Casimir inequalities for a spin-(½, ½, 1) Heisenberg strip with three sites, one square and five hexagons per cell

Each cell n ∈ ℤ has spins aₙ, bₙ and cₙ of lengths ½, ½ and 1 (ħ = 1), and

H = Σₙ [aₙ·bₙ + 2 (aₙ·aₙ₊₁ + bₙ·bₙ₊₁ + bₙ·cₙ₊₁ + cₙ·aₙ₊₂)].

Bound the ground-state energy per cell, e, in exact rationals by adding angular momenta.

Bounds and percentage ranges are rounded outwards (lower ends down, upper ends up), but a fraction's decimal after ≈ is rounded to the nearest. The gap and percentages come from the printed bounds.

Averaged over n, let x = ⟨aₙ·bₙ⟩, y = ⟨aₙ·aₙ₊₁ + bₙ·bₙ₊₁⟩/2 and z = ⟨bₙ·cₙ₊₁ + cₙ·aₙ₊₂⟩/2, so that e = x + 4y + 4z. A block here is two groups of spins, with one coupling inside each and one between them. The pairs in a group of total length A add up to [A(A + 1) − Σs(s + 1)]/2, and groups of lengths A ≥ B have a scalar product in [−B(A + 1), AB]. A block's lowest level, averaged over its images under the lattice's symmetries, is a linear inequality on the means, and a linear program combines these.

Single bonds give x ≥ −3/4, y ≥ −3/4 and z ≥ −1, so e ≥ −3/4 − 3 − 4 = −31/4 = −7.75.

Blocks of three spins:
- b₁·(a₁ + c₂) ≥ −½×(3/2 + 1), so x + z ≥ −5/4 (the last optimum had −7/4).
- a₂·(a₁ + a₃) ≥ −½×(1 + 1), so y ≥ −1/2 (was −3/4).
- b₁·(b₂ + c₂) ≥ −½×(3/2 + 1), so y + z ≥ −5/4 (was −7/4).
Then e = (x + z) + y + 3(y + z) ≥ −5/4 − 1/2 − 15/4 = −11/2 = −5.5. An optimal point is x = −1/2, y = −1/2, z = −3/4.

Blocks of four spins:
- b₂·(b₁ + b₃ + c₃) ≥ −½×(2 + 1), so 2y + z ≥ −3/2 (was −7/4).
Then e = (x + z) + 2(y + z) + (2y + z) ≥ −5/4 − 5/2 − 3/2 = −21/4 = −5.25. An optimal point is x = −1/4, y = −1/4, z = −1. Such blocks of five or six gain nothing in x, y and z alone.

All two-group blocks of up to six among nine consecutive spins (ordered a₁, b₁, c₁, a₂, …), with 16 unknowns, stay at −21/4.

From above, take products of blocks in which two groups at full length are coupled to their least total spin. The projection theorem gives the moments, and a bond between blocks has their product. Periods of 1, 2 and 3 cells were searched.
- Single spins, repeated every two cells: point a₁, b₂, c₂ up and b₁, c₁, a₂ down. Then x = −1/4, y = −1/4 and z = −1/2, so e ≤ −13/4 = −3.25.
- Pairs, repeated every two cells: couple c₁ with a₃ to total spin ½, pointing up, so that ⟨c₁·a₃⟩ = −1, ⟨cᶻ₁⟩ = 2/3 and ⟨aᶻ₃⟩ = −1/6; likewise c₂ with a₄, pointing down; point b₁ up and b₂ down. Then x = −1/12, y = (−2×1/36 − 2×1/4)/4 = −5/36 and z = (−2×1/3 − 2×1)/4 = −2/3, so e ≤ −119/36 ≈ −3.3056.
- Up to five spins, repeated every cell: couple b₁ + a₄ (spin 1) with c₂ to a singlet, so that, for example, ⟨b₁·c₂⟩ = −1. Then x = 0, y = 0 and z = −1, so e ≤ −4.

Numerically, locally translation-invariant density matrices on 9 spins certify e ≥ −4.663 (0.4 s for the best cluster tried), and a matrix-product state of bond dimension 32 certifies e ≤ −4.514 (2 s). The gap between the rational bounds −21/4 and −4 is 1.25, about 28% of |e| ≈ 4.514. By the numerical bounds, the rational lower bound's own error is 46 to 59% of that gap.

The matrix-product state has x = −0.139, y = −0.236 and z = −0.858 (uncertified). Its excess over −21/4 is the sum of each inequality's slack times its multiplier:

inequality | slack | multiplier | product
x + z ≥ −5/4 | 0.253 | 1 | 0.253
y + z ≥ −5/4 | 0.156 | 2 | 0.312
2y + z ≥ −3/2 | 0.170 | 1 | 0.170

These products, from the rounded means, add up to 0.735.

With coupling J on the y and z bonds, e = x + 2Jy + 2Jz. Other blocks then matter too:
- a₁·(b₁ + a₂) ≥ −½×(1 + 1), so x + y ≥ −1.
- b₁·(a₁ + b₂ + c₂) ≥ −½×(2 + 1), so x + y + z ≥ −3/2.

J | optimal x, y, z | e ≥
0 to 1/2 | −3/4, −1/4, −1/2 | −3/4 − (3/2)J
1/2 to 4 | −1/4, −1/4, −1 | −1/4 − (5/2)J